Free energy of the Blume–Capel model on the kagome lattice

The infinite kagome lattice has sites A, B and C in each cell (x,y). The bonds are A–B, A–B(−1,0), A–C, A–C(0,−1), B–C, B–C(1,−1) and their translates, where a bare letter means cell 0. Each site has a spin σ = +1, 0 or −1. The Boltzmann weight has a factor (1/4)^(σᵢσⱼ) for each bond and (1/10)^(σᵢ²) for each site. Z sums these weights on a box of N sites with free boundaries. Bound p = lim (ln Z)/N, which is −βf per site.

Bounds are rounded outwards (lower ones down, upper ones up). Gaps and percentages come from the printed numbers.

Give the states +, 0, − independent probabilities (1/12, 5/6, 1/12) on every site. By Gibbs–Bogoliubov, p is at least any state's entropy plus its mean log weight, here 0.5661 + (1/6) ln(1/10), so p ≥ 0.1823.

Order the sites by y, then x, then letter, and write the weight as a product of one factor W per site, which depends on that site and on a few earlier ones, its shield. Summing over the last site turns its W into a number R(shield), and so on backwards, so each site multiplies Z by between min R and max R. Moving a positive factor from some sites in one W to their translates in another leaves p unchanged, and can make R more even. Each site is numbered 0, and its shield 1, 2, … is the first k of its list.
A: B(−1,0), C(0,−1), C(1,−1), C(−1,0), C(2,−1), C(−2,0), C(3,−1)
B: A, C(1,−1), C(2,−1), C(−1,0), C(3,−1), C(−2,0), C(4,−1)
C: B, A, C(−1,0), C(2,−1), C(−2,0), C(1,−1), C(3,−1)
Shield states are listed up to reversing all spins.

With nothing moved, only the sites that interact with site 0 matter.
A: W = (1/4)^(σ₀σ₁ + σ₀σ₂) · (1/10)^(σ₀²), so R(++) = 1/160 + 1 + 8/5 = 417/160, R(+0) = R(0+) = 1/40 + 1 + 2/5 = 57/40, R(+−) = R(00) = 2×1/10 + 1 = 6/5.
B: W = (1/4)^(σ₀σ₁ + σ₀σ₂) · (1/10)^(σ₀²), so R(++) = 1/160 + 1 + 8/5 = 417/160, R(+0) = R(0+) = 1/40 + 1 + 2/5 = 57/40, R(+−) = R(00) = 2×1/10 + 1 = 6/5.
C: W = (1/4)^(σ₀σ₁ + σ₀σ₂) · (1/10)^(σ₀²), so R(++) = 1/160 + 1 + 8/5 = 417/160, R(+0) = R(0+) = 1/40 + 1 + 2/5 = 57/40, R(+−) = R(00) = 2×1/10 + 1 = 6/5.
Hence 6/5 × 6/5 × 6/5 ≤ e^(3p) ≤ 417/160 × 417/160 × 417/160, and 0.182 ≤ p ≤ 0.958.

At k = 2, move factors from 1 of A to 0 of B; 2 of A to 0 of C; 1 of B to 0 of A; 2 of C to 0 of A; 1 of C to 0 of B; 1,2 of A to 0,2 of B and 1,2 of C to 0,1 of B.
A: W = (1/4)^(σ₀σ₁ + σ₀σ₂) · (1/10)^(σ₀²) · (7/9)^(σ₁² + σ₂²) · (11/8)^(σ₀²) · (5/4)^(σ₀²) · (3/5)^(σ₁σ₂), so R(++) = 0.004 + 0.363 + 0.998 = 1.365, R(+0) = R(0+) = 0.033 + 0.778 + 0.535 = 1.346, R(+−) = 2×0.1733 + 1.0082 ≈ 1.355, R(00) = 2×0.172 + 1 = 1.344.
B: W = (1/4)^(σ₀σ₁ + σ₀σ₂) · (1/10)^(σ₀²) · (9/7)^(σ₀²) · (8/11)^(σ₁²) · (5/4)^(σ₀²) · (5/3)^(σ₀σ₂) · (11/7)^(σ₀σ₁), so R(++) = 0.019 + 0.727 + 0.714 = 1.460, R(+0) = 0.046 + 0.727 + 0.298 = 1.071, R(+−) = 0.11020 + 0.72727 + 0.12397 ≈ 0.9614, R(0+) = 0.067 + 1 + 0.386 = 1.453, R(00) = 2×0.1607 + 1 ≈ 1.321.
C: W = (1/4)^(σ₀σ₁ + σ₀σ₂) · (1/10)^(σ₀²) · (9/7)^(σ₀²) · (4/5)^(σ₁² + σ₂²) · (7/11)^(σ₁σ₂), so R(++) = 0.003 + 0.407 + 0.838 = 1.248, R(+0) = R(0+) = 0.026 + 0.800 + 0.411 = 1.237, R(+−) = 2×0.129 + 1.006 = 1.264, R(00) = 2×0.1286 + 1 ≈ 1.257.
Hence, rounding outwards, 1.343 × 0.9614 × 1.237 ≤ e^(3p) ≤ 1.366 × 1.461 × 1.265, and 0.156 ≤ p ≤ 0.309.

Next, arbitrary moved factors are optimized for each side separately, the lower one by a local search. The upper bound is then the Markov entropy decomposition, which replaces the entropy per site by that of a site given its shield. Gaps are relative to Δ = p + 0.4364, the gain over uniformly random states, which is 0.691 at the midpoint of the best bounds.
k | shield states | p ≥ | p ≤ | gap/Δ | time
2 | 15 | 0.234 | 0.275 | 5.9% | 0.1 s
3 | 42 | 0.2513 | 0.2575 | 0.90% | 0.2 s
4 | 123 | 0.2525 | 0.2564 | 0.56% | 0.3 s
5 | 366 | 0.2539 | 0.2552 | 0.19% | 0.6 s
6 | 1,095 | 0.25442 | 0.25474 | 0.046% | 4 s
7 | 3,282 | 0.254545 | 0.254617 | 0.010% | 41 s

Adding C(1,−1) for A, C(2,−1) for B and C(−1,0) for C at k = 3 divides the gap by 6.6, while adding C(−1,0) for A, C(−1,0) for B and C(2,−1) for C at k = 4 removes 37% of it. The Bethe approximation, 0.3041, lies 7.2% of Δ above the best upper bound. At k = 5, the upper bound is 0.958 with nothing moved, 0.6117 with one-site factors, 0.2553 with pairs and 0.2552 with triples, as with all factors.

The local distribution that attains the k = 7 upper bound has, uncertified, ⟨σᵢσⱼ⟩ = −0.071 and ⟨σᵢ²⟩ = 0.284, against 0 and 0.167 in the product state. With the weight (1/10)^(σᵢ²) changed to w^(σᵢ²), w = 5/51 gives p ≤ 0.249055 and w = 51/500 gives p ≤ 0.260291. As p is convex in ln w, with slope ⟨σᵢ²⟩, chords to p ≥ 0.254545 prove 0.277 ≤ ⟨σᵢ²⟩ ≤ 0.291, averaged over sites.